Two bosons on a ring with a barrier

Two bosons (ħ = m = 1) move in the continuum on a ring of circumference 10, with −5 ≤ x ≤ 5, in the potential v(x) = 2χ[−0.25, 0.25], where χ is 1 on its interval and 0 elsewhere. They have the Rydberg-dressed repulsion w(r) = 0.5/[1 + r⁶] along the chord r = (10/π)|sin(πΔx/10)|. E is the lowest level without flux. What does a flux Φ of half a quantum do?

Bounds, including those on one-particle levels, are rounded outwards (lower ones down, upper ones up). Tabulated gaps come from the printed numbers.

The lowest one-particle levels are:
Φ | orbital | free wavenumber | energy to first order in v | certified at least
0 | 1 | 0 | 0 + 0.100 | 0.036
0 | 2, 3 | ±(1/5)π | 0.197 + 0.100 ± 0.098 | 0.198, 0.337
0 | 4, 5 | ±(2/5)π | 0.790 + 0.100 ± 0.094 | 0.795, 0.972
½ | 1, 2 | ±(1/10)π | 0.049 + 0.100 ± 0.100 | 0.049, 0.147
Dropping w gives E ≥ 2 × 0.036 = 0.072.

A preliminary trial state gives E ≤ 0.16. Bazley's inequality w ≥ P[P(w + c)⁻¹P]⁻¹P − c holds for any projection P and shift c > 0. If P keeps the orbital products with energy under the cutoff 0.16 + c, all others stay at or above 0.16, and a finite matrix gives the bound. For the orbitals (1,1) alone, ⟨w⟩ ≈ 0.136 would become 1/12.56 − 0.05 ≈ 0.030 at c = 0.05. The cutoff 0.21 keeps one state and gives 0.102. The best trial state's main configurations in the first eight orbitals have these uncertified weights.
orbitals | energy | in that matrix's lowest state | in the best trial state
(1,1) | 2 × 0.036 = 0.072 | 1.0000 | 0.9038
(2,2) | 2 × 0.198 = 0.396 | left out | 0.0588
(1,3) | 0.036 + 0.337 = 0.373 | left out | 0.0257
(3,3) | 2 × 0.337 = 0.674 | left out | 0.0092
(2,4) | 0.198 + 0.795 = 0.993 | left out | 0.0009
(4,4) | 2 × 0.795 = 1.590 | left out | 0.0008
(5,5) | 2 × 0.972 = 1.944 | left out | 0.0004
all others | – | under 0.0005 | 0.0004

Rayleigh–Ritz gives upper bounds, and gaps are relative to w's effect, 0.0876.
c | cutoff | states | lower | upper | gap | time
0.05 | 0.21 | 1 | 0.10 | 0.21 | 126% | 20 ms
0.3 | 0.46 | 4 | 0.145 | 0.170 | 29% | 20 ms
1 | 1.16 | 10 | 0.1574 | 0.1625 | 5.8% | 20 ms
3 | 3.16 | 25 | 0.15946 | 0.15989 | 0.49% | 20 ms
10 | 10.16 | 84 | 0.159587 | 0.159632 | 0.051% | 30 ms
30 | 30.16 | 249 | 0.159599 | 0.159616 | 0.019% | 70 ms
So 0.159599 ≤ E ≤ 0.159616. Even without w, the enclosures of the orbital energies would leave a gap of 9.7×10⁻⁶. The trial state has ⟨w⟩ ≈ 0.0508 and largest natural occupations 1.854, 0.120, 0.024, 0.001.

The same method encloses the other state.
state | bound without w | main orbitals and weight | lower | upper | minus E
lowest level at Φ = ½ | 0.098 | (1,1), 85% | 0.1974371 | 0.1974412 | [0.0378211, 0.0378422]
The flux raises the ground state by between 0.0378211 and 0.0378422.

Other repulsions give:
w | ground state at Φ = 0 | at Φ = ½ | shift
0.05/[1 + r⁶] | [0.08586, 0.08588] | [0.11440, 0.11441] | [0.02852, 0.02855]
0.125/[1 + r⁶] | [0.10319, 0.10321] | [0.13433, 0.13435] | [0.03112, 0.03116]
0.25/[1 + r⁶] | [0.12688, 0.12690] | [0.16138, 0.16139] | [0.03448, 0.03451]
0.75/[1 + r⁶] | [0.18006, 0.18009] | [0.21870, 0.21872] | [0.03861, 0.03866]